Is there a complete gap above band 1 of a hexagonal lattice with plane group p31m?

An atom in the infinite continuum has H = −∇² + V with

V = −0.4 [cos x + cos y + cos(x − y)] + 0.1 [cos(2x − y) + cos(x − 2y) + cos(x + y)] + 0.2 [sin(2x − y) − sin(x − 2y) − sin(x + y)].

The coordinates are the phases bᵢ·r of the cell's reciprocal basis, so ∇² = ∂x² + ∂x∂y + ∂y², with energies in units of ħ²b₁²/2m. Reciprocal vectors G = (h, j) have integer entries, and |G|² = h² + hj + j². Bound Δ = min E₂(k) − max E₁(k), over the whole Brillouin zone of the primitive cell.

Bounds are rounded outwards (lower ones down, upper ones up), and squared distances are rounded up. Percentages and bounds on Δ come from the printed numbers, unless marked “before rounding” or “by slope”.

Term by term V ≥ −(0.4×3 + 0.1×3 + 0.2×3) = −2.1, and subdividing the cell proves V ≥ v = −0.93. Treated as separate oscillators (uncertified), the wells give Δ ≈ 0.55.

well at (in units of π) | per primitive cell | V | curvatures κ | quanta √(2κ) | lowest level
(0, 0.40) | 3 | −0.929 | 0.300, 1.17 | 0.775, 1.53 | 0.224
(0, 0) | 1 | −0.900 | 0.150, 0.150 | 0.548, 0.548 | −0.352

Symmetry and time reversal leave 1/12 of the zone, a triangle with corners Γ = (0, 0), M = (1/2, 0) and K = (1/3, 1/3), where |k|² ≤ 1/3. Plane waves up to a cutoff give upper bounds. On the rest H(k) ≥ d(G) = (|G| − |k|max)² − 0.93. If every d exceeds 0.7, subtracting Σ V|G⟩⟨G|V/(d − 0.7) over them (Schur) gives a lower matrix, whose levels below 0.7 are lower bounds at every k. Where a coarse search puts the edges, the two matrices give:

G² up to | waves | least d | E₁ at K | E₂ at M
3 | 13 | (√4 − 0.577)² − 0.93 ≈ 1.1 | [−0.292, −0.177] | [0.180, 0.319]
4 | 19 | (√7 − 0.577)² − 0.93 ≈ 3.3 | [−0.1954, −0.1892] | [0.2900, 0.2947]
13 | 55 | (√16 − 0.577)² − 0.93 ≈ 10.8 | [−0.192519, −0.192515] | [0.292226, 0.292228]

With 55 waves, the symmetry points and corners show that Δ ≤ 0.293 + 0.193 = 0.486:

k | levels for V = 0 | E₁ | E₂
Γ | 0, 1 (×6) | [−0.270, −0.269] | [0.611, 0.612]
M | 1/4 (×2) | [−0.203, −0.202] | [0.292, 0.293]
K | 1/3 (×3) | [−0.193, −0.192] | [0.356, 0.357]

In between, use that H(k) − |k|² is affine in k. Cut the domain into six cells and freeze the lowest state of each centre. Its energy is at least E₁ and convex in k, so the corners prove E₁ ≤ −0.159:

corners | top Ritz value there
Γ, (1/4, 0), (1/6, 1/6) | −0.253, −0.234, −0.220
(1/6, 1/6), (1/3, 1/12), (1/4, 1/4) | −0.223, −0.207, −0.195
(1/4, 0), M, (1/6, 1/6) | −0.230, −0.159, −0.219
(1/4, 1/4), (1/3, 1/12), K | −0.200, −0.195, −0.169
(1/3, 1/12), (5/12, 1/6), K | −0.191, −0.194, −0.172
(1/3, 1/12), M, (5/12, 1/6) | −0.201, −0.195, −0.190

For E₂, cut the domain afresh, and in each cell add to the lower matrix a large multiple of the projector on the centre's lowest state. That has rank one, so the least eigenvalue μ is still at most E₂. For any point c, μ − |k − c|² is concave in k, so its least value at the corners bounds the whole cell. With rounded entries this gives E₂ ≥ 0.280:

corners | μ there | c | squared distance to c | least difference
Γ, (1/4, 0), (1/6, 1/6) | 0.597, 0.413, 0.390 | (1/6, 1/6) | 0.084, 0.021, 0 | 0.390
(1/6, 1/6), (1/3, 1/12), K | 0.381, 0.329, 0.315 | (0.33, 0.24) | 0.045, 0.025, 0.010 | 0.304
(1/4, 0), (1/3, 1/12), (1/6, 1/6) | 0.416, 0.321, 0.399 | (1/3, 1/12) | 0.021, 0, 0.021 | 0.321
(1/4, 0), (3/8, 0), (1/3, 1/12) | 0.410, 0.324, 0.326 | (0.36, 0.03) | 0.017, 0.001, 0.003 | 0.323
(1/3, 1/12), M, K | 0.317, 0.289, 0.326 | (0.45, 0.09) | 0.015, 0.007, 0.045 | 0.281
(3/8, 0), M, (1/3, 1/12) | 0.324, 0.280, 0.327 | M | 0.016, 0, 0.021 | 0.280

Conversely, E₁ ≥ −0.192519 at K and E₂ ≤ 0.292228 at M, so Δ ≤ 0.484747. The slack is the distance to that, as a share of its size. Now bisect the worst cell repeatedly, each half keeping its parent's bound if that is better. Here the corner values and distances aren't rounded. For comparison, the last column uses only that √(E + 0.93) has slope at most 1 in k, with at least as many cells.

cells | max E₁ ≤ | min E₂ ≥ | Δ ≥ | slack | time | Δ ≥, by slope
1 + 1 | −0.110 | 0.243 | 0.353 | 27% | 7 ms | −0.798
6 + 6 | −0.159 | 0.280 | 0.439 | 9.4% | 58 ms | −0.111
24 + 24 | −0.19186 | 0.29221 | 0.48407 | 0.14% | 0.2 s | 0.252
100 + 24 | −0.192515 | 0.292210 | 0.484725 | 0.0045% | 0.5 s | 0.394

So 0.484725 ≤ Δ ≤ 0.484747, and the gap is complete. Before rounding, the cutoff's uncertainty in the two levels behind the upper bound makes up 20% of this interval. Discarding the cells whose bounds rule them out puts the maximum within 0.0041 of K and the minimum within 0.019 of M, up to symmetry, so the gap is indirect. The oscillator estimate is about 1.1 times the gap.

The same proof at other depths gives:

V scaled by | max E₁ | min E₂ | Δ
0.25 | [0.223, 0.224] | [0.291, 0.292] | [0.067, 0.069]
0.5 | [0.096, 0.097] | [0.313, 0.314] | [0.216, 0.218]
0.75 | [−0.044, −0.043] | [0.314, 0.315] | [0.357, 0.359]
1 | [−0.192519, −0.192515] | [0.292210, 0.292228] | [0.484725, 0.484747]